Boundary terms in a cluster bound for the Hubbard model on the decorated honeycomb lattice at n = 1/2

Spin-½ electrons move on an infinite two-dimensional lattice with sites A, B, C, D and E in each cell. Each cell's bonds, with the far end's cell offset in brackets, are A–C, B–C, B–D, B–E, D–A(1,0), E–A(0,1). Coordination numbers are 3 for A and B, and 2 for C, D and E.

  H = −Σ_bonds t T_ij + Σ_sites U d_i,

with T_ij = Σ_σ (c†_iσ c_jσ + h.c.), n_i = n_i↑ + n_i↓ and d_i = n_i↑ n_i↓. Here t = 1 and U = 10. There are n = 1/2 electrons per site, or 5/2 per cell, and e is the ground-state energy per site.

Take the cluster A00 B00 C00 D00 E00, with sites numbered 1 to 5 in that order. Sites are named by position, so B10 is site B of cell (1,0). Which equalities between the means of equivalent operators raise its lower bound on e most, once the weights of H's own terms are optimized?

Bounds are rounded outwards (lower ones down, upper ones up). Gaps and percentages come from the printed numbers.

Averaging a ground state over the lattice's symmetries keeps its energy and gives equivalent terms equal means. The equivalent sites are A ~ B and C ~ D ~ E. So if a cluster operator h has the same total coefficient, for each type of term, as one cell of H − μ Σ n_i, then 5e − 2.5μ = ⟨h⟩, which is at least the lowest level λ of h over all sectors of particle number and Sᶻ. Each bound has its own best μ, and a cluster's means refer to a mixture of the lowest states of h with the right density. The cluster has the bonds 13 23 24 25. Equal weights give
  h = −1.5(T_13 + T_23 + T_24 + T_25) + 10(d_1 + d_2 + d_3 + d_4 + d_5) − μ[(n_1 + n_2 + n_3 + n_4 + n_5)],
and e ≥ −0.9193 at μ ≈ −0.33. The largest sector has 100 states. Some of the means that should agree are (uncertified)
  d_1 0.002, d_2 0.031;
  T_13 0.861, T_23 0.770, T_24 0.888;
  n_1 0.464, n_2 0.625;
  n_3 0.537, n_4 0.437.
The optimized weights, at μ = −0.35, round to
  h = −1.28 T_13 − 2.29 T_23 − 2.43(T_24 + T_25)/2 + 2.68 d_1 + 17.32 d_2 + 17.44 d_3 + 12.56(d_4 + d_5)/2 + 0.15 n_1 + 0.55 n_2 + 0.92 n_3 + 0.13(n_4 + n_5)/2.
With 0, 1, 2, … electrons the lowest levels are about 0.00, −2.49, −3.505, −3.502, −2.95, −1.13, 2.78, 8.97, 15.78, 32.94, 53.50. The proved minimum gives e ≥ [−3.5055 − 0.35 × 2.5]/5 = −0.8761. A separate certificate, not shown, has less rounded coefficients, and its own minimum over all particle numbers gives −0.8758.

Upper bounds come from trial states. Uncorrelated sites, filled at random so as to minimize just the on-site terms, have energy 0. A Hartree–Fock state (local spins up to 0.25, a net spin of 0.25 per site) gives e ≤ −0.6542. Separate strips holding 23/24 of the bonds, in matrix-product states of bond dimension 120, give e ≤ −0.7029. A gap is the distance from a lower bound to −0.7029, relative to the energy 0.7029 gained over the uncorrelated sites.

If operators F and G are equivalent in the lattice, a multiple of F − G may be added to h, and the best one forces ⟨F⟩ = ⟨G⟩. Below, operators are averaged over the permutations generated by (4 5). We write S_i for the spin at i, X_ij = Σ_σ (c†_iσ c_jσ + h.c.) n_i,−σ, S_ij = ½ c†_i σ c_j + h.c. (σ being the Pauli matrices) and R_kij = c†_k↑ c†_k↓ (c_i↓ c_j↑ + c_j↓ c_i↑) + h.c. For the five types of operator whose means disagree most, among simple ones on up to three orbitals, imposing just the most violated relation gives
  T_45 − T_34, with mean 0.192: e ≥ −0.8689;
  n_3 T_45 − n_4 T_35, with mean 0.136: e ≥ −0.8683;
  n_2 T_45 − n_2 T_34, with mean 0.131: e ≥ −0.8691;
  S_3·S_24 − S_4·S_25, with mean 0.062: e ≥ −0.8710;
  S_3·S_4 − S_4·S_5, with mean 0.056: e ≥ −0.8712.
Each step below makes such trials and keeps the best, reoptimizing all coefficients. An arrow is a translation, and ~ another symmetry.
step | F | G | their sites | ⟨F⟩, ⟨G⟩ before | both after | lower bound | its rise as a share of the starting gap
1 | n_3 T_45 | n_4 T_35 | C00 D00 E00 ~ D00 C00 E00 | 0.307, 0.171 | 0.212 | −0.8683 | 4.3%
2 | S_1·S_3 | S_2·S_3 | A00 C00 ~ B00 C00 | −0.063, −0.106 | −0.092 | −0.8652 | 1.8%
3 | S_2·S_34 | S_2·S_45 | B00 C00 D00 ~ B00 D00 E00 | −0.184, −0.205 | −0.189 | −0.8642 | 0.6%
4 | R_435 | R_345 | D00 C00 E00 ~ C00 D00 E00 | 0.051, 0.035 | 0.044 | −0.8632 | 0.6%
5 | S_4·S_23 | S_4·S_25 | D00 B00 C00 ~ D00 B00 E00 | −0.148, −0.172 | −0.156 | −0.8625 | 0.4%
6 | X_32 | X_31 | C00 B00 ~ C00 A00 | 0.075, 0.064 | 0.071 | −0.8611 | 0.8%
7 | n_4 T_25 | n_4 T_23 | D00 B00 E00 ~ D00 B00 C00 | 0.312, 0.307 | 0.309 | −0.8610 | 0.1%
8 | n_2 T_45 | n_2 T_34 | B00 D00 E00 ~ B00 C00 D00 | 0.212, 0.207 | 0.208 | −0.8610 | 0%

At step 4 the largest mismatch, 0.022 between S_3·S_4 and S_4·S_5, would have gained 0.0005, against 0.0010 for the one kept.

Optimizing the weights of H's terms imposes 6 relations and gives −0.8758. Whole families, with P_ij = c†_i↑ c†_i↓ c_j↓ c_j↑ + h.c. and Y_ij = Σ_σ (c†_iσ c_jσ + h.c.)(n_i,−σ − n_j,−σ)², add to that:
family | more relations | lower bound | share of that gap closed
+ S_i·S_j | 3 | −0.8656 | 5.9%
+ S_k·S_ij | 5 | −0.8656 | 5.9%
+ n_k S_i·S_j | 5 | −0.8666 | 5.3%
+ Y_ij | 3 | −0.8668 | 5.2%
+ X_ij | 7 | −0.8671 | 5.0%
+ n_k T_ij | 5 | −0.8679 | 4.6%
+ R_kij | 5 | −0.8688 | 4.0%
+ T_ij | 1 | −0.8689 | 4.0%
+ d_k T_ij | 5 | −0.8709 | 2.8%
+ n_i n_j | 3 | −0.8713 | 2.6%
+ P_ij | 3 | −0.8729 | 1.7%
+ n_i d_j | 7 | −0.8741 | 1.0%
+ n_k n_i n_j | 1 | −0.8751 | 0.4%
+ the families on up to two orbitals together | 30 | −0.8618 | 8.1%
+ the families on up to three orbitals together | 61 | −0.8601 | 9.1%
The first eight families' largest mismatches at the optimized weights are S_3·S_4 −0.065 against S_4·S_5 −0.121; S_3·S_24 −0.154 against S_4·S_25 −0.216; n_4 S_3·S_5 0.000 against n_3 S_4·S_5 −0.040; Y_24 0.205 against Y_13 0.157; X_24 0.122 against X_13 0.098; n_3 T_45 0.307 against n_4 T_35 0.171; R_435 0.057 against R_345 0.033; T_45 0.746 against T_34 0.554.
The families d_i d_j and d_k S_i·S_j, with eight relations in all, gain next to nothing alone and have no row. The last row took 1 s from a warm start, and the eight chosen relations reach 94% of its gain over their starting point.

The gap 0.1572 of the best bound splits among the terms of H by the difference of their uncertified means:
term | coefficient per site | mean in the bound | in the best trial state | part of the gap
d_i on A and B | 4 | 0.0135 | 0.0081 | −0.022
d_i on C, D and E | 6 | 0.0055 | 0.0033 | −0.013
T_ij | −1.2 | 0.7893 | 0.6294 | 0.192

Result: −0.8601 ≤ e ≤ −0.7029, a gap of 22%. The lower bound comes from adding the families on up to three orbitals together, by a separate certificate that is not shown. The best mean-field energy found, −0.6542, is too high by 0.0487 to 0.2059.